Bounds on the spin states of a ligand-centred triangle of three spin-1 ions

The cluster has eight orbitals and 10 electrons, with model parameters in eV:
- ions A, B and C: orbitals d₁ and d₂ at ε = −3.4; U = 4, J = 0.8
- ligand L: orbitals x and y at ε = −8; U = 4, J = 0.8
Each atom has Σ εᵢnᵢ + U Σ nᵢ↑nᵢ↓, plus Kanamori's (U − 5J/2)nᵢnⱼ − 2J Sᵢ·Sⱼ + J(c†ᵢ↑c†ᵢ↓cⱼ↓cⱼ↑ + h.c.) for each pair of its orbitals. The hopping −t Σσ (c†ᵢσ cⱼσ + h.c.) has t = 1 for A(d₁)–L(x); t = −0.5 for B(d₁)–L(x) and C(d₁)–L(x); t = 0.87 for B(d₁)–L(y); t = −0.87 for C(d₁)–L(y).

E(S) is this finite model's lowest energy with total spin S, measured from −31.6 eV, the rounded minimum without hopping. Which spin is lowest, and how much of the Hilbert space does a proof need?

Bounds are rounded outwards (lower ones down, upper ones up, after a tiny safety margin that can shift even round values). Unless stated otherwise, differences and percentages come from the printed numbers.

Write n(s) for an atom with n electrons and spin s. The atomic multiplets used below are
- A, B and C: 1(1/2) at −3.4; 2(1) at −5.2; 2(0) at −3.6; 3(1/2) at −2.2
- L: 1(1/2) at −8; 2(1) at −14.4; 2(0) at −12.8 and −11.2; 3(1/2) at −16; 4(0) at −16

Sort the states of spin S into classes by the multiplet on each atom, merging classes that differ by a symmetry of the bond pattern. If a state's parts have lengths xₖ, then ⟨H⟩ ≥ Σ fₖxₖ² − 2Σ τₖₗxₖxₗ, where fₖ is class k's atomic energy and τₖₗ, for l < k, is the norm of the hopping between two classes. So this comparison matrix's lowest eigenvalue bounds E(S) from below. H also conserves the parity of the electron count in each of {A(d₁), B(d₁), C(d₁), L(x), L(y)}, A(d₂), B(d₂) and C(d₂), so each parity sector can have its own matrix, and E(S) is at least the least of their bounds. Numerically a lowest state lies in (odd, odd, odd, odd) for S = 0 and 3. There the matrix has 16 classes for S = 0 and three classes for S = 3.

class | A B C L | f | τ to earlier rows, S = 0 | τ to earlier rows, S = 3 | x² at the bound, S = 0 | true weight
1 | 2(1) 2(1) 2(1) 4(0) | 0 | – | – | 0.604 | 0.775
2 | 2(1) 2(1) 2(0) 4(0) | 1.6 | – | no such state | 0.066 | <10⁻⁵
3 | 3(1/2) 2(1) 2(1) 3(1/2) | 3 | 1.74 to 1, 1.00 to 2 | 1.74 to 1 | 0.265 | 0.209
4 | 3(1/2) 2(1) 2(0) 3(1/2) | 4.6 | 1.42 to 2 | no such state | 0.018 | 0.0003
5 | 2(0) 2(0) 2(0) 4(0) | 4.8 | – | no such state | 0.00001 | <10⁻⁵
6 | 3(1/2) 2(1) 1(1/2) 4(0) | 4.8 | 1.33 to 3, 0.710 to 4 | no such state | 0.020 | 0.005
7 | 3(1/2) 2(0) 2(0) 3(1/2) | 6.2 | 1.74 to 5 | no such state | 0.0001 | <10⁻⁵
8 | 3(1/2) 2(0) 1(1/2) 4(0) | 6.4 | 1.23 to 4, 0.870 to 7 | no such state | 0.001 | 0.00001
9 | 3(1/2) 3(1/2) 2(1) 2(1) | 7.6 | 1.33 to 3, 1.00 to 4 | 1.74 to 3 | 0.011 | 0.005
10 | 3(1/2) 3(1/2) 1(1/2) 3(1/2) | 7.8 | 1.12 to 6, 1.12 to 8, 1.23 to 9 | no such state | 0.003 | 0.0004
11 | 3(1/2) 3(1/2) 2(0) 2(1) | 9.2 | 0.710 to 4, 1.50 to 7, 0.710 to 10 | no such state | 0.0003 | <10⁻⁵
12 | 3(1/2) 3(1/2) 2(1) 2(0) | 9.2 | 1.42 to 3, 0.710 to 4, 0.710 to 10 | no such state | 0.007 | 0.004
13 | 3(1/2) 3(1/2) 2(0) 2(0) | 10.8 | 1.23 to 4, 1.00 to 7, 0.710 to 10 | no such state | 0.0004 | 0.00002
14 | 3(1/2) 3(1/2) 2(1) 2(0) | 10.8 | 1.28 to 3, 0.710 to 4, 0.710 to 10 | no such state | 0.004 | 0.001
15 | 3(1/2) 3(1/2) 2(0) 2(0) | 12.4 | 1.23 to 4, 0.793 to 7, 0.710 to 10 | no such state | 0.0003 | <10⁻⁵
16 | 3(1/2) 3(1/2) 3(1/2) 1(1/2) | 17 | 1.50 to 9, 0.868 to 11, 0.869 to 12, 0.869 to 13, 0.868 to 14, 0.868 to 15 | no such state | 0.0003 | 0.0001

With their entries unrounded, the matrices' lowest eigenvalues are at least −1.1508 and −0.8602. Next, keep all states below a cut in f. Alone they give an upper bound. Keeping their coupling to the rest, whose own block is replaced by floors from its comparison matrix, gives a lower bound. For S = 0 the cuts keep 1, 7, 114, 532 and 955 of 1176 states. The last row is a verified diagonalization, and the others took 20 s in all.

method | E(0) | E(1) | E(2) | E(3)
classes by charge alone | ≥ −1.8096 | ≥ −1.5879 | ≥ −1.3204 | ≥ −0.8801
classes by multiplet | ≥ −1.3665 | ≥ −1.5005 | ≥ −1.4119 | ≥ −0.8801
classes by multiplet and parity | ≥ −1.1508 | ≥ −1.2191 | ≥ −1.1974 | ≥ −0.8602
cut at 1 eV | [−1.151, 0.001] | [−1.220, 0.001] | [−1.198, 0.001] | [−0.861, 0.001]
cut at 3 eV | [−1.151, 0.001] | [−1.220, 0.001] | [−1.198, 0.001] | [−0.861, 0.001]
cut at 6 eV | [−1.043, −0.810] | [−1.033, −0.808] | [−0.930, −0.802] | [−0.8602, −0.7942]
cut at 10 eV | [−0.9008, −0.8878] | [−0.8946, −0.8835] | [−0.8812, −0.8744] | [−0.8602, −0.8601]
cut at 16 eV | [−0.9006, −0.8984] | [−0.8944, −0.8925] | [−0.8812, −0.8799] | [−0.8602, −0.8601]
all states | [−0.90059, −0.90058] | [−0.89437, −0.89436] | [−0.88111, −0.88110] | [−0.86013, −0.86012]

For S = 0 the multiplet bound in the sector shown misses the last row's upper end by 0.25022 eV, or 28% of |E(0)|, which measures the gain from hopping. Making the true state's couplings between classes all negative accounts for 0.2% of the unrounded slack; that part is interference around loops of classes. Finer classes needn't help: for S = 2, splitting the charge classes by multiplet lowers the bound. The ground state is a singlet, and the triplet is 6.21 to 6.23 meV higher. Given its upper bound, the rows down to the cut at 10 eV already exclude the other spins shown. Comparing the bounds by multiplet and parity with each other would wrongly favour S = 1.

With every hopping scaled, the bound by multiplet and parity and a numerical eigenvector give these brackets.

factor | E(0) | E(1) | E(2) | E(3) | width/|E(0)|
0.25 | [−0.0636, −0.0622] | [−0.0638, −0.0621] | [−0.0639, −0.0621] | [−0.06202, −0.06201] | 2.3%
0.5 | [−0.263, −0.242] | [−0.267, −0.242] | [−0.268, −0.241] | [−0.23968, −0.23967] | 8.7%
1.5 | [−2.681, −1.858] | [−3.018, −1.837] | [−2.758, −1.790] | [−1.70527, −1.70526] | 44%
2 | [−4.916, −3.036] | [−5.915, −2.995] | [−4.652, −2.901] | [−2.67675, −2.67673] | 62%